One electron on the bare nuclei of C₅H₈O (SMILES C=CC(C)C=O)

The 14 nuclei of C₅H₈O are fixed by this idealized Z-matrix, in bohr and degrees:
C1
C2 C1 2.55
C3 C2 2.85 C1 124
C4 C3 2.9 C2 111 C1 120
C5 C3 2.85 C2 108 C1 −115
O6 C5 2.3 C3 125 C2 −105
H7 C1 2.05 C2 121 C3 180
H8 C1 2.05 C2 122 C3 0
H9 C2 2.05 C1 119 H7 0
H10 C3 2.05 C2 111 C1 0
H11 C4 2.05 C3 112 C2 60
H12 C4 2.05 C3 111 C2 −60
H13 C4 2.05 C3 111 C2 180
H14 C5 2.1 C3 115 C2 75
One nonrelativistic electron in ℝ³ has H = −½Δ − Σ Zᵢ/rᵢ in atomic units. We enclose the deepest levels of this ion, C₅H₈O⁴⁵⁺.

Bounds are rounded outwards (lower ones down, upper ones up). Percentages come from the printed numbers.

Near a nucleus Z, the other 13 attract by Φ + U₁ + U₂ + …, where the multipole Uₗ has the angular mean square (Mₗrˡ)²/(2l+1), so M₁ is the field. Its 1s level should be near e = −Z²/2 − Φ. Distances are shown rounded, but all sums use them unrounded.
C1: Φ = 6/2.55 + 6/4.77 + 6/6.77 + 6/6.58 + 8/8.51 + 2×1/2.05 + 1/3.97 + 1/5.01 + 1/7.58 + 1/6.70 + 1/8.47 + 1/6.77 ≈ 8.323, so e ≈ −26.323. The fields, 0.92 from C2, 0.26 from C3, 0.24 from H7, 0.24 from H8 and 9 more, combine to M₁ = 1.40; M₂ = 0.461 and M₃ = 0.213.
C2: Φ = 6/2.55 + 6/2.85 + 6/4.74 + 6/4.61 + 8/6.25 + 1/4.01 + 1/4.03 + 1/2.05 + 1/4.06 + 1/5.26 + 1/5.23 + 1/6.53 + 1/5.44 ≈ 10.256, so e ≈ −28.256. The fields, 0.92 from C1, 0.74 from C3, 0.28 from C5, 0.27 from C4 and 9 more, combine to M₁ = 0.887; M₂ = 0.514 and M₃ = 0.240.
C3: Φ = 6/4.77 + 2×6/2.85 + 6/2.9 + 8/4.58 + 1/6.63 + 1/5.27 + 1/4.20 + 1/2.05 + 1/4.13 + 2×1/4.11 + 1/4.19 ≈ 11.320, so e ≈ −29.320. The fields, 0.74 from C2, 0.74 from C5, 0.71 from C4, 0.38 from O6 and 9 more, combine to M₁ = 0.721; M₂ = 0.211 and M₃ = 0.261.
C4: Φ = 6/6.77 + 6/4.74 + 6/2.9 + 6/4.81 + 8/5.43 + 1/8.43 + 1/7.36 + 1/5.38 + 1/4.03 + 3×1/2.05 + 1/6.65 ≈ 9.245, so e ≈ −27.245. The fields, 0.71 from C3, 0.27 from O6, 0.27 from C2, 0.26 from C5 and 9 more, combine to M₁ = 1.30; M₂ = 0.232 and M₃ = 0.189.
C5: Φ = 6/6.58 + 6/4.61 + 6/2.85 + 6/4.81 + 8/2.3 + 1/8.24 + 1/7.15 + 1/5.31 + 1/3.93 + 1/5.37 + 1/6.58 + 1/5.29 + 1/2.1 ≈ 10.753, so e ≈ −28.753. The fields, 1.5 from O6, 0.74 from C3, 0.28 from C2, 0.26 from C4 and 9 more, combine to M₁ = 1.21; M₂ = 0.712 and M₃ = 0.366.
O6: Φ = 6/8.51 + 6/6.25 + 6/4.58 + 6/5.43 + 6/2.3 + 1/10.0 + 1/9.31 + 1/6.32 + 1/5.92 + 1/5.29 + 1/7.44 + 1/5.55 + 1/3.81 ≈ 7.991, so e ≈ −39.991. The fields, 1.1 from C5, 0.29 from C3, 0.20 from C4, 0.15 from C2 and 9 more, combine to M₁ = 1.88; M₂ = 0.564 and M₃ = 0.218.

Cutting space into disjoint balls and their exterior, with Neumann conditions, lowers every level. For a nucleus alone in a ball of radius d, the slopes of hydrogen's regular s and p solutions at Zd give floors, in units of Z²: O (d = 1) has its first two levels above −0.501×64 and −0.159×64; C (d = 0.9) has its first two levels above −0.504×36 and −0.183×36; H (d = 0.6) has no level under −2.557. In C3's ball the others attract by at most Σ Z/(distance − 0.9) ≈ 6/3.87 + 2×6/1.95 + 6/2 + 8/3.68 + 1/5.73 + 1/4.37 + 1/3.30 + 1/1.15 + 1/3.23 + 2×1/3.21 + 1/3.29, which rounds up to 15.7. The exterior's potential is harmonic, so it is lowest on some ball's surface. For each ball, here are that attraction, the floors under its first two levels, and the floor under the potential on its surface.
ball | others | first | second | surface
C1 | 11.3 | −29.5 | −17.9 | −18.0
C2 | 14.1 | −32.3 | −20.7 | −20.8
C3 | 15.7 | −33.9 | −22.3 | −22.4
C4 | 12.6 | −30.8 | −19.2 | −19.3
C5 | 15.4 | −33.6 | −22.0 | −22.1
O6 | 11.2 | −43.3 | −21.4 | −19.2
H10 (the worst H) | 13.9 | −16.5 | – | −15.6
So at most 6 levels lie under ρ = −22.4, set by C3's surface, and the ground energy is at least −43.3, against −1058 for the united atom.

With that count, Temple's lower bound lies about σ²/(−22.4 − e) under the energy of a trial function with variance σ². A plain 1s has σ² ≈ M₁²/Z² + 9M₂²/2Z⁴ + 45M₃²/Z⁶. The factor 1 + Σ Uₗ(1/(lZ²) + r/((l+1)Z)), over l ≤ L, cancels those multipoles and gains about 9M₁²/4Z⁴ + 15M₂²/2Z⁶ + 525M₃²/8Z⁸.
C1: σ² ≈ 1.40²/36 + 0.461²/288 + 0.213²/1037 ≈ 0.055, and with every remainder bounded it is at most 0.056, costing 0.056/3.92 = 0.014. Polarizing gains 0.0034 + 3.4×10⁻⁵ + 1.8×10⁻⁶, and leaves σ² ≤ 0.0013, 0.00020, 0.00013 for L = 1, 2, 3.
C2: σ² ≈ 0.887²/36 + 0.514²/288 + 0.240²/1037 ≈ 0.023, and with every remainder bounded it is at most 0.024, costing 0.024/5.86 = 0.0041. Polarizing gains 0.0014 + 4.2×10⁻⁵ + 2.3×10⁻⁶, and leaves σ² ≤ 0.0011, 9.7×10⁻⁵, 2.7×10⁻⁵ for L = 1, 2, 3.
C3: σ² ≈ 0.721²/36 + 0.211²/288 + 0.261²/1037 ≈ 0.015, and with every remainder bounded it is at most 0.015, costing 0.015/6.92 = 0.0022. Polarizing gains 0.00090 + 7.2×10⁻⁶ + 2.7×10⁻⁶, and leaves σ² ≤ 0.00023, 9.1×10⁻⁵, 1.3×10⁻⁵ for L = 1, 2, 3.
C4: σ² ≈ 1.30²/36 + 0.232²/288 + 0.189²/1037 ≈ 0.047, and with every remainder bounded it is at most 0.048, costing 0.048/4.85 = 0.0099. Polarizing gains 0.0029 + 8.7×10⁻⁶ + 1.4×10⁻⁶, and leaves σ² ≤ 0.00048, 0.00014, 9.2×10⁻⁵ for L = 1, 2, 3.
C5: σ² ≈ 1.21²/36 + 0.712²/288 + 0.366²/1037 ≈ 0.043, and with every remainder bounded it is at most 0.043, costing 0.043/6.35 = 0.0068. Polarizing gains 0.0025 + 8.1×10⁻⁵ + 5.2×10⁻⁶, and leaves σ² ≤ 0.0021, 0.00028, 9.6×10⁻⁵ for L = 1, 2, 3.
O6: σ² ≈ 1.88²/64 + 0.564²/910 + 0.218²/5825 ≈ 0.056, and with every remainder bounded it is at most 0.056, costing 0.056/17.6 = 0.0032. Polarizing gains 0.0019 + 9.1×10⁻⁶ + 1.9×10⁻⁷, and leaves σ² ≤ 0.00052, 4.3×10⁻⁵, 3.2×10⁻⁵ for L = 1, 2, 3.

Lehmann's method treats the 6 functions together: if (H−λ)(H−ρ) is negative on the span of m of them, m levels lie between λ and ρ. Terms between sites are bounded by Cauchy–Schwarz. This and Ritz's upper bounds take 0.9 s of interval arithmetic. The table has each level's enclosure without polarization, its widths before rounding as L grows, and the best enclosure.
level | near | L=0 | widths at L=1, 2, 3 | best | width/Φ
1 | O6 | [−39.9940, −39.9908] | 3×10⁻⁵, 2×10⁻⁶, 2×10⁻⁶ | [−39.992790, −39.992787] | 4×10⁻⁵%
2 | C3 | [−29.3221, −29.3198] | 3×10⁻⁵, 1×10⁻⁵, 2×10⁻⁶ | [−29.320778, −29.320775] | 3×10⁻⁵%
3 | C5 | [−28.7594, −28.7526] | 0.0003, 4×10⁻⁵, 2×10⁻⁵ | [−28.75524, −28.75522] | 0.0002%
4 | C2 | [−28.2596, −28.2555] | 0.0002, 2×10⁻⁵, 5×10⁻⁶ | [−28.257008, −28.257002] | 6×10⁻⁵%
5 | C4 | [−27.2553, −27.2454] | 0.0001, 3×10⁻⁵, 2×10⁻⁵ | [−27.24845, −27.24842] | 0.0003%
6 | C1 | [−26.338, −26.323] | 0.0003, 5×10⁻⁵, 3×10⁻⁵ | [−26.32701, −26.32697] | 0.0005%

The C levels spread over at least 2.99, from C3 up to C1. To more digits C1's e is in [−26.3234942, −26.3234941], so level 6 lies between 0.00347 and 0.00352 below it. The balls' −43.3 was 8.3% too low.